Ground-state bootstrap of a chain of double wells

On the whole of ℝ³, with ħ = 1, H = 0.5p_x² + 0.5p_y² + 0.25p_z² + V and
  V = −0.5(x² + y² + z²) + 0.25(x⁴ + y⁴ + z⁴) + 3(x − y)² − yz.
Bound the ground energy E₀ on both sides.

Bounds, including derived ones, are rounded outwards (lower ones down, upper ones up). Widths, growth factors and percentages come from the printed numbers.

Expanded, V = 0.25x⁴ + 0.25y⁴ + 0.25z⁴ + 2.5x² − 6xy + 2.5y² − yz − 0.5z². The ground state is invariant under (x, y, z) → (−x, −y, −z). The partial derivatives of V are
  V_x = x³ + 5x − 6y
  V_y = y³ − 6x + 5y − z
  V_z = z³ − y − z
Stationarity, ⟨[H, O]⟩ = 0, gives
  O = xp_x: ⟨p_x²⟩ = ⟨x⁴⟩ + 5⟨x²⟩ − 6⟨xy⟩
  O = yp_y: ⟨p_y²⟩ = ⟨y⁴⟩ − 6⟨xy⟩ + 5⟨y²⟩ − ⟨yz⟩
  O = zp_z: ⟨p_z²⟩ = 2⟨z⁴⟩ − 2⟨yz⟩ − 2⟨z²⟩
  O = xp_y − yp_x: −⟨x³y⟩ + ⟨xy³⟩ − 6⟨x²⟩ − ⟨xz⟩ + 6⟨y²⟩ = 0
  O = 0.5xp_z − zp_x: −⟨x³z⟩ + 0.5⟨xz³⟩ − 0.5⟨xy⟩ − 5.5⟨xz⟩ + 6⟨yz⟩ = 0
So E₀ = ⟨ε⟩, with ε = 0.75x⁴ + 0.75y⁴ + 0.75z⁴ + 5x² − 12xy + 5y² − 2yz − z².

Every state has ⟨O†O⟩ ≥ 0, and the ground state also has ⟨O†[H, O]⟩ ≥ 0, as O cannot lower its energy. For O = ∂_x + W, with a polynomial W, these are ⟨P⟩ ≥ 0 and ⟨N⟩ ≥ 0, where
  P = xV_x + W² − W_x, N = ½V_xx − 2WV_x + 0.5W_x² + 0.5W_y² + 0.25W_z², and likewise in the other variables, with their own ⟨p²⟩ from above as the first term of P.

From below:
  O = ∂_x + 2x − 1.4y − 0.3z: P₁ = x⁴ + 9x² − 11.6xy − 1.2xz + 1.96y² + 0.84yz + 0.09z² − 2
  O = ∂_y − 1.4x + 2y − 0.6z: P₂ = y⁴ + 1.96x² − 11.6xy + 1.68xz + 9y² − 3.4yz + 0.36z² − 2
  O = ∂_z − 0.3x − 0.6y + 0.9z: P₃ = 2z⁴ + 0.09x² + 0.36xy − 0.54xz + 0.36y² − 3.08yz − 1.19z² − 0.9
  ε − 0.5P₁ − 0.5P₂ − 0.25P₃ = 0.25x⁴ + 0.25y⁴ + 0.25z⁴ − 0.5025x² − 0.49xy − 0.105xz − 0.57y² + 0.05yz − 0.9275z² + 2.225
This equals 0 + vᵀGv, where the positive pivots of G's Gaussian elimination show that it is a sum of squares:
  v = (z², yz, y², xz, xy, x², 1), G = [0.25, 0, −0.03, 0, 0.05, −0.03, −0.46375; 0, 0.06, 0, −0.05, −0.01, −0.01, 0.025; −0.03, 0, 0.25, 0.01, 0, −0.05, −0.285; 0, −0.05, 0.01, 0.06, 0.01, 0, −0.0525; 0.05, −0.01, 0, 0.01, 0.1, 0, −0.245; −0.03, −0.01, −0.05, 0, 0, 0.25, −0.25125; −0.46375, 0.025, −0.285, −0.0525, −0.245, −0.25125, 2.225], pivots ≈ 0.25, 0.060, 0.25, 0.018, 0.088, 0.23, 0.044
Hence E₀ ≥ 0.

From above:
  O = ∂_x + 2.5x − 0.4y − 0.1z: N₄ = −5x⁴ + 0.8x³y + 0.2x³z − 23.5x² + 34xy + xz − 4.8y² − 1.2yz + 5.7075
  O = ∂_y − 0.4x + 2.4y − 0.2z: N₅ = 0.8xy³ − 4.8y⁴ + 0.4y³z − 4.8x² + 32.8xy − 3.2xz − 22.5y² + 6.8yz − 0.4z² + 5.47
  O = ∂_z − 0.1x − 0.2y + 1.7z: N₆ = 0.2xz³ + 0.4yz³ − 3.4z⁴ − 0.2xy − 0.2xz − 0.4y² + 3yz + 4.9z² + 0.2475
  −ε − 0.2N₄ − 0.2N₅ − 0.3N₆ = 0.25x⁴ − 0.16x³y − 0.04x³z − 0.16xy³ − 0.06xz³ + 0.21y⁴ − 0.08y³z − 0.12yz³ + 0.27z⁴ + 0.66x² − 1.3xy + 0.5xz + 0.58y² − 0.02yz − 0.39z² − 2.30975
This equals −2.67 + Σ vᵀGv:
  v = (z², yz, y², xz, xy, x², 1), G = [0.27, −0.06, −0.054, −0.03, 0.12, −0.17, −0.195; −0.06, 0.108, −0.04, −0.12, 0.011, 0.089, −0.01; −0.054, −0.04, 0.21, −0.011, −0.08, −0.082, 0.005; −0.03, −0.12, −0.011, 0.34, −0.089, −0.02, 0.25; 0.12, 0.011, −0.08, −0.089, 0.164, −0.08, −0.14; −0.17, 0.089, −0.082, −0.02, −0.08, 0.25, 0.1; −0.195, −0.01, 0.005, 0.25, −0.14, 0.1, 0.36025], pivots ≈ 0.27, 0.095, 0.17, 0.12, 0.073, 0.036, 0.035
  v = (y, x), G = [0.57, −0.51; −0.51, 0.46], pivots ≈ 0.57, 0.0037
Hence E₀ ≤ 2.67.

Give weight 1 to x, y and z and weight 2 to each momentum. Both conditions, for all O up to a total weight, and stationarity, for products of two such O, form a semidefinite program in the moments. Its least and greatest ⟨H⟩ bound E₀, and its duals are checked exactly. The width between the bounds is relative to the zero-point energy, E₀ − min V ≈ 3.45.

constraints | free moments | lower | upper | width | seconds
⟨V⟩ with position moments only | 21 | −2.1430 | none | — | 0.02
weight 2, without ⟨O†[H, O]⟩ ≥ 0 | 18 | 0.15 | none | — | 0.03
weight 2 (13 operators) | 18 | 0.15 | 2.11 | 0.57 | 0.05
weight 3 (32 operators) | 52 | 1.238 | 1.70 | 0.13 | 0.2
weight 4 (71 operators) | 109 | 1.3049 | 1.378 | 0.021 | 2
weight 5 (140 operators) | 225 | 1.30894 | 1.329 | 0.0058 | 30

Trial states give E₀ ≤ 1.60 (Hartree product) and E₀ ≤ 1.30913 (34 oscillator states a variable). The bootstrap's upper bound passes the first at weight 4.

With constraints left out at weight 4, each bound's distance from the opposite end of the best interval, [1.30894, 1.30913], grows by the factor in brackets:

restriction | lower | upper
no O above weight 2 mixes three variables | 1.3041 (×1.2) | 1.384 (×1.1)
⟨O†O⟩ only to weight 3 | 1.276 (×7.8) | 1.50 (×2.8)
no O of weight 4 acts on x | 1.295 (×3.3) | 1.48 (×2.5)
no O of weight 4 acts on y | 1.294 (×3.6) | 1.50 (×2.8)
no O of weight 4 acts on z | 1.279 (×7.1) | 1.58 (×3.9)

The same constraints bound other means. The further columns are uncertified.

mean of | certified at weight 4 | a loose optimum at weight 2, without ⟨O†[H, O]⟩ ≥ 0 | Hartree product state
x² | [0.91, 1.06] | 1.49 | 1.14
y² | [1.02, 1.20] | 1.67 | 1.30
z² | [1.22, 1.47] | 1.91 | 1.54
xy | [0.82, 1.00] | 1.43 | 1.05
yz | [0.87, 1.13] | 1.51 | 1.23
xz | [0.79, 1.03] | 1.38 | 1.14
x⁴ | [1.61, 1.96] | 2.21 | 2.02
p_x² | [1.199, 1.285] | 1.03 | 1.45

The covariance of x and y is in [0.82, 1.00], so they are correlated. A Gaussian with variances 0.17, 0.17 and 0.19, centred at (0.99, 1.1, 1.2), gives E₀ ≤ 1.620, above the best upper bound by 9.0% of the zero-point energy. The harmonic approximation min V + ½Σω, with min V ≈ −2.143 and ω ≈ 1.49, 1.95, 3.96, gives 1.557, which is provably too high.